A bulk donor with Weyl spin–orbit coupling, in a Zeeman field

In effective atomic units, H = ½p² + σ·p − σ_z − 1/r, with Pauli matrices σ. Enclose E, the lowest level with J_z = L_z + σ_z/2 = −3/2, in the 3D continuum.

Bounds are rounded outwards (lower ones down, upper ones up). Gaps and percentages come from the printed numbers.

Without the attraction, H₀ has the lowest band ½p² − √(p_x² + p_y² + (p_z − 1)²). At its minimum the spin lies along the field, and the energy is E₀ = −1²/2 − 1 = −1.5.

Absorbing the coupling into a matrix gauge field costs at most (1 + 1 + 1)/2, so the diamagnetic inequality gives E ≥ −0.5 − 1.5 − 1 = −3. Giving 0.165p² to the attraction puts its lowest level in this sector, n = 2, at −0.125/0.33. Then the band of H₀ − 0.165p² starts at −1²/1.34 − 1 = −117/67. Together, E ≥ −2.1251. From above, the trial function r e^(−λr) with nℓ, m, spin = 2p, −1, ↓ has ⟨H⟩ = 0.5λ² − 0.5λ + 1, and λ = 0.5 gives E ≤ 0.875.

To prove E ≥ ε, show that H − ε has no negative eigenvalue. For a share t of the kinetic energy, write H − ε = [t(p² + λ²)/2 − 1/r] + W. The bracket is diagonal in the Sturmians, which are Coulomb functions with the common exponent λ and ⟨1/r⟩ = 1, here times i^ℓ. Its entries are tλn − 1, with n = radial nodes + ℓ + 1, so only the first few are negative. If W ≥ 0, then W ≥ WP(PWP)⁻¹PW for any projector P (Aronszajn), and with P on a few Sturmians that leaves a finite matrix. For one function φ, with w = ⟨s, Wφ⟩ on each Sturmian s, the determinant changes sign, so that one negative eigenvalue is lifted, if ⟨φ, Wφ⟩ + Σw²/(tλn − 1) < 0. Sturmians left out of a table have w = 0.

Take t = 0.28, λ = 1.3 and ε = −1.94. Then the band of H₀ − 0.14p² starts at −1²/1.44 − 1 = −61/36. That is at least ε + tλ²/2 = −1.7034, so W ≥ 0. For the single Sturmian φ with nℓ, m, spin = 2p, −1, ↓,
  Wφ = [1.872/r + 1.095 + σ·p − σ_z]φ.
The table has each operator's element between s and φ at λ = 1. By scaling, w is their sum with the weights 1.095/1.3 ≈ 0.84231, 1 and −1/1.3 ≈ −0.76923, plus 1.872 for s = φ.
s (nℓ, m, spin) | overlap | σ·p | σ_z | w | tλn − 1 | w²/(tλn − 1)
2p, −1, ↓ | 2 | 0 | −2 | 5.095 | −0.272 | −95.44
3p, −1, ↓ | −1 | 0 | 1 | −1.612 | 0.092 | 28.25
3d, −1, ↓ | 0 | −1 | 0 | −1.000 | 0.092 | 10.87
3d, −2, ↑ | 0 | 2 | 0 | 2.000 | 0.092 | 43.48
The last column and ⟨φ, Wφ⟩ = 5.095 add up to −7.7 < 0. That lifts the bracket's only negative entry, so E ≥ −1.94.

Now P takes all Sturmians with n ≤ N. The upper bound is Rayleigh–Ritz's in the same shells, with its own λ, and both are checked in interval arithmetic.
N | functions | λ | t | lower | upper | gap/binding | seconds, given λ
2 | 1 | 1.4 | 0.26 | −1.94 | 0.9 | 28 | 0.009
3 | 4 | 1.3 | 0.22 | −1.83 | −1.18 | 6.5 | 0.009
4 | 9 | 1.3 | 0.18 | −1.77 | −1.40 | 3.7 | 0.01
6 | 25 | 1.3 | 0.13 | −1.685 | −1.543 | 1.4 | 0.01
8 | 49 | 1.3 | 0.101 | −1.647 | −1.582 | 0.65 | 0.02
11 | 100 | 1.3 | 0.08 | −1.614 | −1.5976 | 0.16 | 0.02
15 | 196 | 1 | 0.096 | −1.60132 | −1.60048 | 0.0083 | 0.04
21 | 400 | 1.2 | 0.079 | −1.6007002 | −1.6006939 | 6.3e-5 | 0.2
26 | 625 | 1.2 | 0.079 | −1.60069626 | −1.60069615 | 1.1e-6 | 0.5
The binding energy obeys 0.10069615 ≤ E₀ − E ≤ 0.10069626, and relative gaps use its lower end. The earlier lower bounds fall short of the best upper one by 1390% (diamagnetic inequality), 521% (shared kinetic energy) and 337% (one-function projection).

Perturbation theory from −1/8 adds 1 at first order, and −2.5 (ℓ = 2) at second order. Its total, −1.6250, is below the best lower bound by 24% of the binding energy.

Keeping only the lowest angular momenta, at N = 15 and the same λ, with t searched afresh:
max ℓ | its weight in ψ at N = 26 (uncertified) | lower | upper
1 | 0.0058 | −1.95 | 0.9
2 | 0.0716 | −1.84 | −1.19
3 | 0.1634 | −1.77 | −1.41
4 | 0.2084 | −1.72 | −1.511
5 | 0.1932 | −1.688 | −1.554

The best Ritz function's moments (uncertified), with the first trial's in brackets, are ⟨1/r⟩ ≈ 0.204 (0.250), ⟨r⟩ ≈ 5.78 (5.00), ⟨σ·p⟩ ≈ −1.08 (0) and ⟨σ_z⟩ ≈ 0.957 (−1.00).

Other levels, bounded the same way:
sector | level | lower | upper | level − E ≥ | ≤
J_z = 1/2 | 1 | −2.18354 | −2.18353 | −0.58285 | −0.58283
J_z = −1/2 | 1 | −1.73288 | −1.73287 | −0.13219 | −0.13217
J_z = 3/2 | 1 | −1.70464 | −1.70463 | −0.10395 | −0.10393

Varying the Zeeman field:
Zeeman field | E₀ | binding at least | at most
0 | −0.5 | 0.43162 | 0.43163
0.5 | −1 | 0.14259 | 0.14260
1 | −1.5 | 0.10069 | 0.10070
2 | −2.5 | 0.07860 | 0.07878
4 | −4.5 | 0.0670 | 0.0681